Enclosing the natural occupation numbers of nicotinic acid

Nicotinic acid, C₆H₅NO₂, has the SMILES OC(=O)c1cccnc1, whose order numbers its heavy atoms. It is held planar, with these (y, z) in Å: O1 (−0.97, −2.53), C2 (0.26, −1.95), O3 (1.28, −2.60), C4 (0.19, −0.46), C5 (−1.01, 0.25), C6 (−0.96, 1.64), C7 (0.29, 2.26), N8 (1.46, 1.59), C9 (1.39, 0.26), H on O1 (−0.81, −3.49). The other hydrogens lie on the outer bisectors, with C–H = 1.09 Å. Ĥ is the Coulomb Hamiltonian of 8 of its 10 valence π electrons (56 electrons in all are frozen) in 8 orbitals: π₂² π₃² π₄² π₅² of Hartree–Fock (RHF) in 6-31G, and the 4 virtual π combinations closest to the STO-3G space. Its rounded integrals define a finite-basis problem, not the continuum one. Energies are in mEh, with totals counted from E(RHF) = −434.116 Eh. The Fock levels are π₂ −559 (24% on N8), π₃ −498 (47% on O3), π₄ −402 (33% on C5), π₅ −371 (29% on C6), π₆ 134 (23% on C7), π₇ 190 (33% on C9), π₈ 270 (34% on C2) and π₉ 432 (22% on C4). Percentages are uncertified weights of orbitals on atoms and, below, of vectors in excitations i → a of the RHF determinant (only the largest are listed).

ψ is the lowest of 1764 ¹A′ states (in Cs), and n₁ ≥ … ≥ n₈ are the eigenvalues of its spin-summed one-electron density matrix. Given sharp floors L under its energy and β under the next level, bound them from the energies E and occupations of trial states φ: configuration interaction with at most a given number of unpaired electrons, the seniority. Bounds are rounded outwards. Widths are taken from the printed bounds; other table entries, intermediate steps and diagnostics use unrounded values.

As an exception, sums of occupations come from their rounded bounds. The margin (±) from Weyl's inequality is rounded up.

The second ¹A′ level (25% π₅ → π₇), rounded down, is β = 144. A verified Cholesky factorization of Ĥ − β plus a rank-one term proves that only ψ lies below it (this step needs the whole matrix, and is not timed below). A converged Temple bound gives L ≈ −85.5694. By Eckart, the angle between φ and ψ has sin²θ ≤ (E − L)/(β − L). Half of any orbital's occupation is a probability, sin²α, and no measurement separates two states by more than their angle, so α moves by at most θ. By min–max this holds for each n_k.

Seniority 4 lies 0.91580 above L, so θ ≤ arcsin √(0.91580/229.569) ≈ 0.06321. Its n₅ = 0.0865 has α = 0.2095, so ψ's lies between 2 sin²(0.2095 − θ) and 2 sin²(0.2095 + θ), in [0.042, 0.146]. Its n₄ = 1.9151 has α = 1.3633, so ψ's lies between 2 sin²(1.3633 − θ) and 2 sin²(1.3633 + θ), in [1.856, 1.959]. Weyl's inequality with the trace distance gives only n₅ = 0.0865 ± 0.127, which does not even prove it positive. The last column divides by the uncertified true n₅ = 0.0890.
φ | dimension | ms to find φ | E − L | θ ≤ | true θ (uncertified) | n₄ of φ | of ψ | n₅ of φ | of ψ | width/n₅
RHF | 1 | <0.1 | 85.6 | 0.657 | 0.35 | 2 | [1.254, 2] | 0 | [0, 0.746] | 8.4
seniority 0 | 70 | 0.8 | 60.9 | 0.541 | 0.29 | 1.9804 | [1.286, 2] | 0.0239 | [0, 0.734] | 8.2
seniority 2 | 630 | 42 | 41.3 | 0.438 | 0.23 | 1.9580 | [1.393, 2] | 0.0412 | [0, 0.605] | 6.8
seniority 4 | 1470 | 460 | 0.916 | 0.0633 | 0.024 | 1.9151 | [1.856, 1.959] | 0.0865 | [0.042, 0.146] | 1.2
seniority 6 | 1750 | 850 | 0.0656 | 0.0170 | 0.0058 | 1.9129 | [1.898, 1.927] | 0.0889 | [0.075, 0.104] | 0.33

With seniority 6's θ ≤ 0.0170:
occupation | φ's natural orbital | in φ | α | in ψ
n₁ | 67% π₃ | 1.9748 | 1.4584 | [1.966, 1.982]
n₂ | 63% π₂ | 1.9605 | 1.4297 | [1.950, 1.970]
n₃ | 93% π₅ | 1.9169 | 1.3655 | [1.902, 1.930]
n₄ | 89% π₄ | 1.9129 | 1.3606 | [1.898, 1.927]
n₅ | 56% π₇ | 0.0889 | 0.2124 | [0.075, 0.104]
n₆ | 43% π₇ | 0.0836 | 0.2058 | [0.070, 0.098]
n₇ | 44% π₈ | 0.0376 | 0.1375 | [0.028, 0.048]
n₈ | 57% π₉ | 0.0249 | 0.1118 | [0.017, 0.033]

The weak occupations, from n₅ on, add up to [0.190, 0.283], while 8 less the others gives [0.191, 0.284]. Between 0.02 and 1.98, a common rule for choosing active orbitals, lie n₂ to n₇, and n₁ and n₈ remain undecided. Lowering L by 0.1 would widen n₅ to [0.068, 0.113], by 1 to [0.041, 0.154] and by 10 to [0, 0.331].